Euler–Rayleigh sums for a confined well in two dimensions

(a) A particle in two dimensions is kept in r < 1, with ∂ψ/∂n = −4ψ at r = 1. It has H = p² − λv, with ħ = 1 and v = 1 + r². Enclose the coupling λ₁ above which it has a negative level. Also bound the next such coupling λ₂ with the same symmetry.
(b) Enclose the coupling λ₁ above which it has a negative level with angular momentum ℓ = 2. The rest is as in (a).
(c) Enclose the coupling λ₁ above which it has a negative level with angular momentum ℓ = 3. The rest is as in (a).

Bounds are rounded outwards (lower ones down, upper ones up). Gaps and percentages come from the rounded numbers as printed.

(a) The lowest state f is radial. Here ∇²f = f″ + f′/r, with weight r. The wall sets f′(1) = −4f(1). The regular solution of −∇²f = λvf is Σ(−λ)ᵏfₖ, with f₀ = 1, and each rⁿ in vfₖ puts rⁿ⁺²/((n + 2)²) into fₖ₊₁. With cₖ = fₖ(1) + fₖ′(1)/4, Σ(−λ)ᵏcₖ is entire of order ½ and equals Π(1 − λ/λⱼ). Newton's identities give sₖ = Σλⱼ⁻ᵏ, and sₖ^(−1/k) < λ₁ < sₖ₋₁/sₖ.

Order 1:
  f₁ = r²/4 + r⁴/16
  c₁ = 3/8 + 1/8 = 1/2
  s₁ = c₁ = 1/2
so λ₁ ≥ 2.

Order 2:
  f₂ = r⁴/64 + 5r⁶/576 + r⁸/1024
  c₂ = 1/32 + 25/1152 + 3/1024 = 515/9216
  s₂ = c₁s₁ − 2c₂ = 1/4 − 515/4608 = 637/4608
so λ₁ ≥ 2.689 and λ₁ ≤ 3.617.

Order 3:
  f₃ = r⁶/2304 + 7r⁸/18432 + 89r¹⁰/921600 + r¹²/147456
  c₃ = 5/4608 + 7/6144 + 623/1843200 + 1/36864 = 1591/614400
  s₃ = c₁s₂ − c₂s₁ + 3c₃ = 637/9216 − 515/18432 + 1591/204800 = 30073/614400
so λ₁ ≥ 2.7337 and λ₁ ≤ 2.8243.

So 2.7337 ≤ λ₁ ≤ 2.8243, a gap of 3.3% of λ₁ itself. Numerically (uncertified) λ₁ ≈ 2.73900. On the same scale the lower bounds 2.0000, 2.6890 and 2.7337 miss it by 27%, 1.8% and 0.19%, and the upper bounds 3.6170 and 2.8243 by 32% and 3.1%.

Removing the first term from s₂, which works best, gives λ₂ ≥ (637/4608 − 1/2.8243²)^(−1/2) ≥ 8.8, against about 15.6 (uncertified).

(b) Writing ψ = r²e^(2iθ)f(r) makes f a radial function in 6 dimensions, with ∇²f = f″ + 5f′/r and weight r⁵. The wall sets f′(1) = −6f(1). The regular solution of −∇²f = λvf is Σ(−λ)ᵏfₖ, with f₀ = 1, and each rⁿ in vfₖ puts rⁿ⁺²/((n + 2)(n + 6)) into fₖ₊₁. With cₖ = fₖ(1) + fₖ′(1)/6, Σ(−λ)ᵏcₖ is entire of order ½ and equals Π(1 − λ/λⱼ).

Order 1:
  f₁ = r²/12 + r⁴/32
  c₁ = 1/9 + 5/96 = 47/288
  s₁ = c₁ = 47/288
so λ₁ ≥ 6.12.

Order 2:
  f₂ = r⁴/384 + 11r⁶/5760 + r⁸/3072
  c₂ = 5/1152 + 11/2880 + 7/9216 = 137/15360
  s₂ = c₁s₁ − 2c₂ = 2209/82944 − 137/7680 = 3647/414720
so λ₁ ≥ 10.66 and λ₁ ≤ 18.56.

Order 3:
  f₃ = r⁶/23040 + 13r⁸/276480 + 103r¹⁰/6451200 + r¹²/589824
  c₃ = 1/11520 + 91/829440 + 103/2419200 + 1/196608 = 226837/928972800
  s₃ = c₁s₂ − c₂s₁ + 3c₃ = 171409/119439360 − 6439/4423680 + 226837/309657600 = 5953519/8360755200
so λ₁ ≥ 11.19 and λ₁ ≤ 12.35.

So 11.19 ≤ λ₁ ≤ 12.35, a gap of 10% of λ₁ itself. Numerically (uncertified) λ₁ ≈ 11.314. On the same scale the lower bounds 6.12, 10.66 and 11.19 miss it by 46%, 5.8% and 1.1%, and the upper bounds 18.56 and 12.35 by 64% and 9.2%.

Removing the first term from s₂, which works best, gives λ₂ ≥ (3647/414720 − 1/12.35²)^(−1/2) ≥ 21.1, against about 37.5 (uncertified).

(c) Writing ψ = r³e^(3iθ)f(r) makes f a radial function in 8 dimensions, with ∇²f = f″ + 7f′/r and weight r⁷. The wall sets f′(1) = −7f(1). The regular solution of −∇²f = λvf is Σ(−λ)ᵏfₖ, with f₀ = 1, and each rⁿ in vfₖ puts rⁿ⁺²/((n + 2)(n + 8)) into fₖ₊₁. With cₖ = fₖ(1) + fₖ′(1)/7, Σ(−λ)ᵏcₖ is entire of order ½ and equals Π(1 − λ/λⱼ).

Order 1:
  f₁ = r²/16 + r⁴/40
  c₁ = 9/112 + 11/280 = 67/560
  s₁ = c₁ = 67/560
so λ₁ ≥ 8.35.

Order 2:
  f₂ = r⁴/640 + 7r⁶/5760 + r⁸/4480
  c₂ = 11/4480 + 13/5760 + 3/6272 = 293/56448
  s₂ = c₁s₁ − 2c₂ = 4489/313600 − 293/28224 = 11101/2822400
so λ₁ ≥ 15.9 and λ₁ ≤ 30.5.

Order 3:
  f₃ = r⁶/46080 + r⁸/40320 + 29r¹⁰/3225600 + r¹²/967680
  c₃ = 13/322560 + 1/18816 + 493/22579200 + 19/6773760 = 7999/67737600
  s₃ = c₁s₂ − c₂s₁ + 3c₃ = 743767/1580544000 − 19631/31610880 + 7999/22579200 = 46021/225792000
so λ₁ ≥ 16.99 and λ₁ ≤ 19.3.

So 16.99 ≤ λ₁ ≤ 19.30, a gap of 13% of λ₁ itself. Numerically (uncertified) λ₁ ≈ 17.255. On the same scale the lower bounds 8.35, 15.90 and 16.99 miss it by 52%, 7.9% and 1.5%, and the upper bounds 30.50 and 19.30 by 77% and 12%.

Removing the first term from s₂, which works best, gives λ₂ ≥ (11101/2822400 − 1/19.3²)^(−1/2) ≥ 28.3, against about 50.5 (uncertified).